Moment hierarchy for the spin-1/2 XXZ model on the doubly decorated body-centred cubic lattice, J = (1, 1), Δ = 2

Spins 1/2 with Pauli matrices X, Y, Z sit on the infinite body-centred cubic lattice with two extra sites in a row on every bond. Its 3D cell has nine sites (A, B1 to B8), and B4(−1,−1,−1) is B4 shifted by (−1,−1,−1) cells. Each cell's twelve bonds form two symmetry classes:
class 1, J₁ = 1: A–B1, A–B2, A–B3, A–B4, A–B5, A–B6, A–B7, A–B8 (making eight-arm stars)
class 2, J₂ = 1: B1–B4(−1,−1,−1), B2–B3(1,0,0), B5–B8(0,1,0), B6–B7(0,0,−1) (making dimers)
H = Σ J (XᵢXⱼ + YᵢYⱼ + Δ ZᵢZⱼ) counts each bond once, with Δ = 2. Bound the ground-state energy per site, e.

Bounds and proved ranges are rounded outwards (lower ends down, upper ends up). Gaps and percentages come from the printed numbers.

Let t₁, t₂ be the means of ⟨XX + YY⟩ over each class and z₁, z₂ those of ⟨ZZ⟩ over each class. Then e = (8/9)t₁ + (4/9)t₂ + (16/9)z₁ + (8/9)z₂. Averaged over spin rotations about z, a bond has ⟨XX⟩ = ⟨YY⟩ = t/2. One bond splits into blocks with ZZ = −1 and 1, with levels −4, 0, 2. Term by term, e ≥ −(4/3) × 4 > −5.3334.

Any state bounds e from above. These repeat a unit along the given cell vectors, perhaps with commuting or disjoint gates on top, so that interval arithmetic can evaluate them on the infinite lattice.
optimized unit | repeated by | e ≤
18 unentangled spins | (1,1,0) (1,0,1) (0,1,1) | −2.6666
18 spins with 24 commuting gates exp(−iθSᶻSᶻ), one a bond, in local axes | (1,1,0) (1,0,1) (0,1,1) | −2.9789
one 11-site and one 7-site cluster | (1,1,0) (1,0,1) (0,1,1) | −2.8950
one 11-site and one 7-site cluster joined by two 4-site and two 2-site gates | (1,1,0) (1,0,1) (0,1,1) | −2.9811

The matrix ⟨P†Q⟩ over any list of operators is positive semidefinite in every state. A ground state averaged over symmetries keeps its energy, so entries can be equated under translations and 48 point operations, and many vanish or coincide by spin symmetries and time reversal. Optimizing over the remaining entries, or moments, is a semidefinite program, whose dual certificate is verified in interval arithmetic. Lists are centred on A and B1, with 1 included, and reach is the sum of an operator's sites' distances from the centre, in bonds. For example, with A, B1, B2, B3 as sites 0 to 3, the matrix's real part includes
P \ Q | X₀ | X₁ | X₂ | iZ₀Y₂ | iZ₀Y₃
X₀ | 1 | (1/2)t₁ | (1/2)t₁ | (1/2)t₁ | (1/2)t₁
X₁ | (1/2)t₁ | 1 | ⟨X₁X₂⟩ | 0 | 0
X₂ | (1/2)t₁ | ⟨X₁X₂⟩ | 1 | −z₁ | 0
iZ₀Y₂ | (1/2)t₁ | 0 | −z₁ | 1 | ⟨Y₂Y₃⟩
iZ₀Y₃ | (1/2)t₁ | 0 | 0 | ⟨Y₂Y₃⟩ | 1

rung | operators added (how many at each centre) | moments | e ≥ | relative gap to −2.9811 | uncertified t₁, t₂, z₁, z₂ | seconds
1 | X, Y, Z to reach 1 (27+9); H's own bond strings to reach 1 (24+6) | 12 | −3.3109 | 11% | −0.68, −1.37, −0.71, −0.93 | <0.1
2 | X, Y, Z to reach 5 (411+285); H's own bond strings to reach 5 (72+72) | 452 | −3.3109 | 11% | −0.68, −1.37, −0.71, −0.93 | 1
3 | other Pauli strings on bonds to reach 5 (144+144) | 668 | −3.0343 | 1.8% | −0.31, −1.01, −0.81, −0.98 | 2
4 | products of spins two steps apart to reach 2 (324+81) | 1220 | −3.0185 | 1.3% | −0.28, −0.99, −0.82, −0.98 | 7
5 | X, Y, Z to reach 6 (489+543); H's own bond strings to reach 7 (240+114); three-spin products to reach 2 (756+27) | 3709 | −3.0022 | 0.71% | −0.27, −0.98, −0.82, −0.98 | 38
Three-spin products live on connected triples.

Starting from rung 4's −3.0185, each group of operators is either dropped or extended by one shell, and the extensions' gains were used to choose rung 5:
operators | e ≥ if dropped | next reach (how many) | moments | e ≥ if extended
X, Y, Z | −3.0515 | 6 (489+543) | 1394 | −3.0163
H's own bond strings | −3.0210 | 7 (240+114) | 1762 | −3.0185
other Pauli strings on bonds | −3.0490 | 7 (480+228) | 1856 | −3.0164
products of spins two steps apart | −3.0343 | 4 (396+396) | 2559 | −3.0183
three-spin products | absent | 2 (756+27) | 2476 | −3.0028
Dropping X, Y, Z costs most, 0.033 or 88% of that rung's gap. Of the extensions that were run, that of three-spin products gains most, 0.0157 or 42% of that rung's gap.

Rung 5 raises the −5.3334 found by hand to −3.0022, with a separate certificate that isn't printed. So −3.0022 ≤ e ≤ −2.9811, which is 0.3145 to 0.3356 below the unentangled state's −2.6666. Quantum Monte Carlo on 576 sites at temperature 1/10 gives an uncertified −2.9903 ± 0.0002, 56% of the way from the lower bound to the upper. Minimizing and maximizing a mean under rung 4 and e ≤ −2.9811 bounds it too.
symmetry-averaged mean | rung 5, uncertified | best trial state | proved range
t₁ | −0.266 | −0.228 | −0.411 to −0.142
t₂ | −0.981 | −0.907 | −1.311 to −0.632
z₁ | −0.820 | −0.844 | not run
z₂ | −0.981 | −0.985 | −0.996 to −0.933
XX on A–B2(−1,0,0) (2 steps) | 0.038 | not run | 0.004 to 0.085
XX on A–A(1,0,0) (3 steps) | −0.033 | not run | −0.130 to 0.109
XX on A–B1(1,0,0) (4 steps) | 0.018 | not run | −0.071 to 0.080
XX on A–B1(−1,0,0) (4 steps) | 0.018 | not run | not run

At other values of Δ, rung 4 and a state with commuting gates, its repeating unit and angles chosen afresh for each row, give these bounds, beside the rung's uncertified means:
Δ | e ≥ | e ≤ | relative gap | t₁ | t₂ | z₁ | z₂ | XX on A–B2(−1,0,0)
0.5 | −1.7398 | −1.6607 | 4.8% | −0.87 | −1.64 | −0.19 | −0.68 | 0.35
1 | −2.0116 | −1.8686 | 7.7% | −0.66 | −1.69 | −0.33 | −0.85 | 0.22
1.5 | −2.4617 | −2.3980 | 2.7% | −0.38 | −1.26 | −0.70 | −0.96 | 0.07
2.5 | −3.6169 | −3.5888 | 0.78% | −0.22 | −0.82 | −0.88 | −0.99 | 0.02
3 | −4.2363 | −4.2156 | 0.49% | −0.18 | −0.70 | −0.91 | −0.99 | 0.02
4 | −5.5097 | −5.4971 | 0.23% | −0.14 | −0.53 | −0.95 | −1.00 | 0.01